Spectral gap of a quantum graph with 13 vertices and 19 wires

The wires are AB, AL, BE, CJ, DF, DK, FG, FK of length 1; AC, BD, BK, CE, HJ of length 2; CG, EH, GI, HM, IJ, IK of length 4. The Hamiltonian is −d²/dx², with ψ continuous and outgoing slopes that add up to zero at each vertex, so λ₁ = 0. Bound the gap λ₂. Which wire's length matters most?

Bounds are rounded outwards (lower ones down, upper ones up). Percentages and ratios come from the printed bounds.

Cutting AL or HM disconnects the graph, so rearrangement compares it only with an interval of the same length 42 (Nicaise): λ₂ ≥ π²/1764 ≥ 0.00559.

From above, take ψ linear on each wire, with A = −1, B = −1, C = 0, D = −2, E = 0, F = −2, G = −2, H = 4, I = −2, J = 1, K = −2, L = −1, M = 8.

wire | ℓ | ∫ψ′² | ∫ψ | ∫ψ²
AB | 1 | 0 | −1 | 1
AC | 2 | 1/2 | −1 | 2/3
AL | 1 | 0 | −1 | 1
BD | 2 | 1/2 | −3 | 14/3
BE | 1 | 1 | −1/2 | 1/3
BK | 2 | 1/2 | −3 | 14/3
CE | 2 | 0 | 0 | 0
CG | 4 | 1 | −4 | 16/3
CJ | 1 | 1 | 1/2 | 1/3
DF | 1 | 0 | −2 | 4
DK | 1 | 0 | −2 | 4
EH | 4 | 4 | 8 | 64/3
FG | 1 | 0 | −2 | 4
FK | 1 | 0 | −2 | 4
GI | 4 | 0 | −8 | 16
HJ | 2 | 9/2 | 5 | 14
HM | 4 | 4 | 24 | 448/3
IJ | 4 | 9/4 | −2 | 4
IK | 4 | 0 | −8 | 16
all | 42 | 77/4 | −2 | 764/3

With its mean removed, λ₂ ≤ (77/4)/(764/3 − (−2)²/42) = 49/648 ≤ 0.07562.

On all such functions, ∫ψ′² − 0.072∫ψ² has the diagonal (2.404, 2.856, 2.034, 2.404, 1.582, 2.928, 1.284, 0.76, 0.462, 1.582, 2.558, 0.976, 0.154) and the off-diagonals −1.012 for ℓ = 1, −0.524 for ℓ = 2 and −0.298 for ℓ = 4. Of its pivots 2.40, 2.43, 1.90, 2.29, 0.937, 2.47, 0.801, 0.662, 0.351, −0.194, 6.25, 0.549, 0.011, one is negative, so these functions' gap exceeds 0.072. The rest of a general ψ vanishes at the vertices, adds its energy without a cross term, and costs at least π²/16. By Cauchy–Schwarz, 1/λ₂ ≤ 1/0.072 + 16/π², so λ₂ ≥ 0.06447. Dividing the wires into equal elements, the same two arguments give:

length | nodes | lower | upper | width/upper | time
1 | 36 | 0.06893 | 0.06942 | 0.71% | 3 ms
1/2 | 78 | 0.06900 | 0.06913 | 0.19% | 7 ms
1/4 | 162 | 0.069016 | 0.069047 | 0.045% | 20 ms
1/8 | 330 | 0.0690206 | 0.0690283 | 0.011% | 80 ms

On a wire of length ℓ, a solution of energy k² is fixed by its end values, which allows an exact count. The number of levels below k² is Σ⌊kℓ/π⌋ plus the number of negative Gaussian pivots of the vertex matrix with diagonal Σ cot kℓ and off-diagonals −1/sin kℓ.

Here every kℓ is below π, so only the pivots count.

k | pivots, A to M | count
0.26272 | 9.16, 9.27, 7.23, 8.73, 3.57, 9.41, 3.02, 2.49, 1.28, −0.956, 19.9, 2.06, 3.4×10⁻⁶ | 1
0.26273 | 9.16, 9.27, 7.23, 8.73, 3.57, 9.41, 3.02, 2.49, 1.28, −0.956, 19.9, 2.06, −9.1×10⁻⁵ | 2

The count alone gives 0.0690217 ≤ λ₂ ≤ 0.0690271, and its lower bound is 12 times the first one.

Shortening a wire cannot lower λ₂. Here each in turn loses a length of 1/2.

wire | trial ψ at its vertices | new λ₂ ≥ | new λ₂ ≤ | change of midpoint
EH | 0, 4 | 0.071394 | 0.071395 | +3.4%
HM | 4, 8 | 0.076541 | 0.076542 | +11%
HJ | 4, 1 | 0.074088 | 0.074089 | +7.3%
IJ | −2, 1 | 0.070188 | 0.070189 | +1.7%
CG | 0, −2 | 0.069760 | 0.069761 | +1.1%
AC | −1, 0 | 0.069229 | 0.069230 | +0.30%
BD | −1, −2 | 0.069776 | 0.069777 | +1.1%
BE | −1, 0 | 0.071213 | 0.071214 | +3.2%
BK | −1, −2 | 0.069905 | 0.069906 | +1.3%
CJ | 0, 1 | 0.070418 | 0.070419 | +2.0%
AB | −1, −1 | 0.069186 | 0.069187 | +0.23%
AL | −1, −1 | 0.069062 | 0.069063 | +0.06%
CE | 0, 0 | 0.069040 | 0.069041 | +0.02%
DF | −2, −2 | 0.069547 | 0.069548 | +0.76%
DK | −2, −2 | 0.069479 | 0.069481 | +0.66%
FG | −2, −2 | 0.069538 | 0.069539 | +0.74%
FK | −2, −2 | 0.069513 | 0.069515 | +0.71%
GI | −2, −2 | 0.069693 | 0.069694 | +0.97%
IK | −2, −2 | 0.069654 | 0.069655 | +0.91%

Among these, the largest rise is 11%, for HM.